Twelve impenetrable particles of unequal masses

Point particles of masses 1, 1, 1, 4, 4, 6, 6, 6, 1, 6, 1 and 1 keep that order in a hard box of length 1. H = −Σ(1/mᵢ)∂ᵢ², and ψ vanishes at every contact, so this is a billiard in a 12-simplex. Bound its ground energy E, in units of π².

Bounds are rounded outwards (lower ones down, upper ones up). Percentages come from the printed bounds.

Equal masses m are free fermions with E = 650/m, and adding mass lowers E, so 325/3 ≤ E ≤ 650.

Let s₀, …, s₁₂ be the gaps. Their product φ is positive, and its local energy Hφ/φ, whose minimum is a lower bound (Barta), is 2/(s₀s₁) + 2/(s₁s₂) + 2/(s₂s₃) + 1/(2s₃s₄) + 1/(2s₄s₅) + 1/(3s₅s₆) + 1/(3s₆s₇) + 1/(3s₇s₈) + 2/(s₈s₉) + 1/(3s₉s₁₀) + 2/(s₁₀s₁₁) + 2/(s₁₁s₁₂). Apply AM–GM with the weights (8, 5, 7, 3, 4, 3, 4, 2, 8, 2, 7, 7)/60. The resulting monomial is least at s = (8, 13, 12, 10, 7, 7, 7, 6, 10, 10, 9, 14, 7)/120, so π²E ≥ 8×60³/(5⁵·6⁶·7⁴⁹·8²⁴·9⁹·10³⁰·12¹⁹·13¹³·14¹⁴·16⁴·18³·24⁴)^(1/60), or E ≥ 212.3.

Dropping the kinetic energy of every (k + 1)-th particle turns it into a wall that may stand anywhere. A block between walls costs e/length², and by Hölder the blocks together cost at least (Σ∛e)³. Unequal blocks are triangles and tetrahedra, certified by finite elements. Their e and all cube roots are rounded down.

k | frozen particles | blocks' masses and e | cost
1 | 1, 3, 5, 7, 9, 11 | (1) 1; (4) 1/4; (6) 1/6; (6) 1/6; (6) 1/6; (1) 1 | (1 + 0.629 + 0.550 + 0.550 + 0.550 + 1)³ ≥ 78.34
1 | 2, 4, 6, 8, 10, 12 | (1) 1; (1) 1; (4) 1/4; (6) 1/6; (1) 1; (1) 1 | (1 + 1 + 0.629 + 0.550 + 1 + 1)³ ≥ 138.9
2 | 1, 4, 7, 10 | (1, 1) 5; (4, 6) 1.031; (6, 1) 2.475; (1, 1) 5 | (1.709 + 1.010 + 1.352 + 1.709)³ ≥ 193.1
2 | 2, 5, 8, 11 | (1) 1; (1, 4) 2.812; (6, 6) 5/6; (1, 6) 2.475; (1) 1 | (1 + 1.411 + 0.941 + 1.352 + 1)³ ≥ 185.5
2 | 3, 6, 9, 12 | (1, 1) 5; (4, 4) 5/4; (6, 6) 5/6; (6, 1) 2.475 | (1.709 + 1.077 + 0.941 + 1.352)³ ≥ 131.0
3 | 1, 5, 9 | (1, 1, 4) 9.474; (6, 6, 6) 7/3; (6, 1, 1) 8.718 | (2.115 + 1.326 + 2.058)³ ≥ 166.2
3 | 2, 6, 10 | (1) 1; (1, 4, 4) 6.327; (6, 6, 1) 5.220; (1, 1) 5 | (1 + 1.849 + 1.734 + 1.709)³ ≥ 249.0
3 | 3, 7, 11 | (1, 1) 5; (4, 4, 6) 3.062; (6, 1, 6) 4.941; (1) 1 | (1.709 + 1.452 + 1.703 + 1)³ ≥ 201.6
3 | 4, 8, 12 | (1, 1, 1) 14; (4, 6, 6) 2.713; (1, 6, 1) 9.806 | (2.410 + 1.394 + 2.140)³ ≥ 210.0

Each particle moves in k of its k + 1 rows, so E ≥ 78.34 + 138.9 ≥ 217.2, E ≥ (193.1 + 185.5 + 131.0)/2 ≥ 254.8 and E ≥ (166.2 + 249.0 + 201.6 + 210.0)/3 ≥ 275.6. From above, try Πsᵃ, with a power a for each gap.

gap | adjacent Σ1/m | a | Σ(1/m)/(2a − 1) | mean s
s₀ | 1 | 3/2 | 1/2 | 4/50 = 0.080
s₁ | 1 + 1 = 2 | 7/4 | 4/5 | 4.5/50 = 0.090
s₂ | 1 + 1 = 2 | 7/4 | 4/5 | 4.5/50 = 0.090
s₃ | 1 + 1/4 = 5/4 | 3/2 | 5/8 | 4/50 = 0.080
s₄ | 1/4 + 1/4 = 1/2 | 5/4 | 1/3 | 3.5/50 = 0.070
s₅ | 1/4 + 1/6 = 5/12 | 1 | 5/12 | 3/50 = 0.060
s₆ | 1/6 + 1/6 = 1/3 | 1 | 1/3 | 3/50 = 0.060
s₇ | 1/6 + 1/6 = 1/3 | 1 | 1/3 | 3/50 = 0.060
s₈ | 1/6 + 1 = 7/6 | 3/2 | 7/12 | 4/50 = 0.080
s₉ | 1 + 1/6 = 7/6 | 3/2 | 7/12 | 4/50 = 0.080
s₁₀ | 1/6 + 1 = 7/6 | 3/2 | 7/12 | 4/50 = 0.080
s₁₁ | 1 + 1 = 2 | 7/4 | 4/5 | 4.5/50 = 0.090
s₁₂ | 1 | 3/2 | 1/2 | 4/50 = 0.080

With Σ(2a + 1) = 50 and the fourth column's sum, Dirichlet's integral gives π²E ≤ 49×48×(863/120)/4. A polynomial factor improves on it:

degree | terms | E ≤ | excess over 275.6 | time
0 | 1 | 428.5 | 55% | 8 ms
1 | 13 | 422.2 | 53% | 6 ms
2 | 91 | 388.1 | 41% | 20 ms
3 | 455 | 377.3 | 37% | 0.5 s

So 275.6 ≤ E ≤ 377.3, where the lower bound is that of k = 3. The last trial state has the mean gaps (0.078, 0.097, 0.097, 0.083, 0.063, 0.058, 0.055, 0.055, 0.080, 0.080, 0.081, 0.096, 0.077).